A particle in a polyomino of 13 squares

· · A B ·
· C D E ·
F G H I J
K L · · ·
· M · · ·

A to M are unit squares. Bound the lowest eigenvalue λ of the continuum −∇² in the lettered region, with ψ = 0 on its walls. How much does λ rise when one square is removed?

Bounds, including those on each rise, are rounded outwards (lower ones down, upper ones up). Gaps and rises come from the printed bounds.

Enlarging the region lowers λ, so the enclosing 5×5 box gives λ ≥ π²(1/25 + 1/25) ≥ 0.7895. Rounding it into a disc of the same area 13 also lowers it (Faber–Krahn), so λ ≥ 2.4048²π/13 ≥ 1.397. Along a wall-to-wall chord of length ℓ, the kinetic energy is at least π²/ℓ² per unit probability. Summed over the axis-parallel chords through a point, 1/ℓ² is 1/25 + 1/16 = 41/400 in G; 1/25 + 1/9 = 34/225 in H and I; 1/16 + 1/9 = 25/144 in C; 1/9 + 1/9 = 2/9 in D and E; 1/25 + 1/4 = 29/100 in F; 1/16 + 1/4 = 5/16 in L; and no less in A, B, J, K and M. So λ ≥ 41π²/400 ≥ 1.011.

The inscribed 2×3 rectangle ABDEHI gives λ ≤ 13π²/36 ≤ 3.565. A better trial state mixes the normalized ground states of four rectangles, each extended by zero: u₁ on ABDEHI (2×3, level 3.565), u₂ on CDEGHI (3×2, level 3.565), u₃ on FGKL (2×2, level 4.935) and u₄ on FGHIJ (5×1, level 10.27). Where they overlap, (∫uᵢuⱼ, ∫∇uᵢ·∇uⱼ) is (0.656, 1.44) for u₁u₂; (0.264, 0.394) for u₁u₄; (0.0593, −0.353) for u₂u₃; (0.543, 1.56) for u₂u₄; (0.273, 0.784) for u₃u₄. These are rounded to the safe side, and ψ = 9u₁ + 10u₂ + 3u₃ + u₄ has ∫ψ² ≥ 329.888 and ∫|∇ψ|² ≤ 980.966, so λ ≤ 2.974.

Hersch's method gives each shared edge its own number p, and adds p∫ψ² over that edge to the energy on one side and −p∫ψ² on the other, which changes nothing in total. Each square then separates into intervals with these Robin coefficients at their ends (∞ at walls), and λ is at least the lowest square's level. The table gives each interval's two coefficients and its ground state, with rounded constants and coordinates measured within the square, and adds up the exact levels, each rounded down.

square | x ends: ground state | y ends: ground state | level ≥
A | (∞, 0.4): sin(1.79x) | (−1.3, ∞): sinh(0.978(1−y)) | 3.206 − 0.956 = 2.250
B | (−0.4, ∞): sin(1.26(1−x)) | (−0.7, ∞): sin(0.921(1−y)) | 1.598 + 0.847 = 2.445
C | (∞, −0.8): sin(0.759x) | (−0.3, ∞): sin(1.35(1−y)) | 0.576 + 1.829 = 2.405
D | (0.8, 0.5): cos(1.08x − 0.64) | (0.2, 1.3): cos(1.07y − 0.19) | 1.155 + 1.140 = 2.295
E | (−0.5, ∞): sin(1.17(1−x)) | (0.3, 0.7): cos(0.945y − 0.31) | 1.358 + 0.892 = 2.250
F | (∞, −1.3): sinh(0.978x) | (0.4, ∞): sin(1.79(1−y)) | −0.956 + 3.206 = 2.250
G | (1.3, 0.2): cos(1.07x − 0.88) | (1.2, 0.3): cos(1.10y − 0.83) | 1.140 + 1.203 = 2.343
H | (−0.2, 0.5): cos(0.426x + 0.44) | (∞, −0.2): sin(1.43y) | 0.181 + 2.050 = 2.231
I | (−0.5, 2.7): sin(0.695(1−x) + 0.25) | (∞, −0.3): sin(1.35y) | 0.483 + 1.829 = 2.312
J | (−2.7, ∞): sinh(2.67(1−x)) | (∞, ∞): sin(πy) | −7.153 + 9.869 = 2.716
K | (∞, −0.7): sin(0.921x) | (∞, −0.4): sin(1.26y) | 0.847 + 1.598 = 2.445
L | (0.7, ∞): sin(1.92(1−x)) | (2.7, −1.2): sinh(1.09y + 0.43) | 3.687 − 1.189 = 2.498
M | (∞, ∞): sin(πx) | (∞, −2.7): sinh(2.67y) | 9.869 − 7.153 = 2.716

Hence λ ≥ 2.231, set by H. Subdividing tightens this. Each row below uses the optimal p on its grid for the lower bound, and Rayleigh–Ritz with piecewise biquadratic functions for the upper one. Graded parts grow as 1:3:5:… from both ends.

parts per side | numbers p | functions | lower | upper | gap/upper | time
1 | 16 | 33 | 2.310 | 2.607 | 11% | 7 ms
2 equal | 84 | 169 | 2.440 | 2.580 | 5.4% | 20 ms
4 equal | 376 | 753 | 2.507 | 2.570 | 2.5% | 40 ms
8 equal | 1584 | 3169 | 2.538 | 2.566 | 1.1% | 0.1 s
8 graded | 1584 | 3169 | 2.548 | 2.564 | 0.62% | 0.1 s
16 graded | 6496 | 12993 | 2.5586 | 2.5628 | 0.16% | 0.6 s

The certificate's 2.231 closes 72% of the gap between Faber–Krahn's 1.397 and the upper bound 2.5628.

Removing a square can only raise λ. The same method encloses the new level, here for seven of the squares, favouring the well-occupied ones, beside the (uncertified) probability that each held before. Rises are measured from [2.5586, 2.5628].

removed | probability | lower | upper | rise
B | 3.4% | 2.936 | 2.948 | 14% to 16%
D | 32% | 4.158 | 4.172 | 62% to 64%
E | 15% | 3.494 | 3.510 | 36% to 38%
F | 1.0% | 2.649 | 2.655 | 3.3% to 3.8%
G, which cuts off FKLM | 10% | 3.206 | 3.213 | 25% to 26%
H | 18% | 4.406 | 4.419 | 71% to 73%
I, which cuts off J | 6.8% | 3.294 | 3.312 | 28% to 30%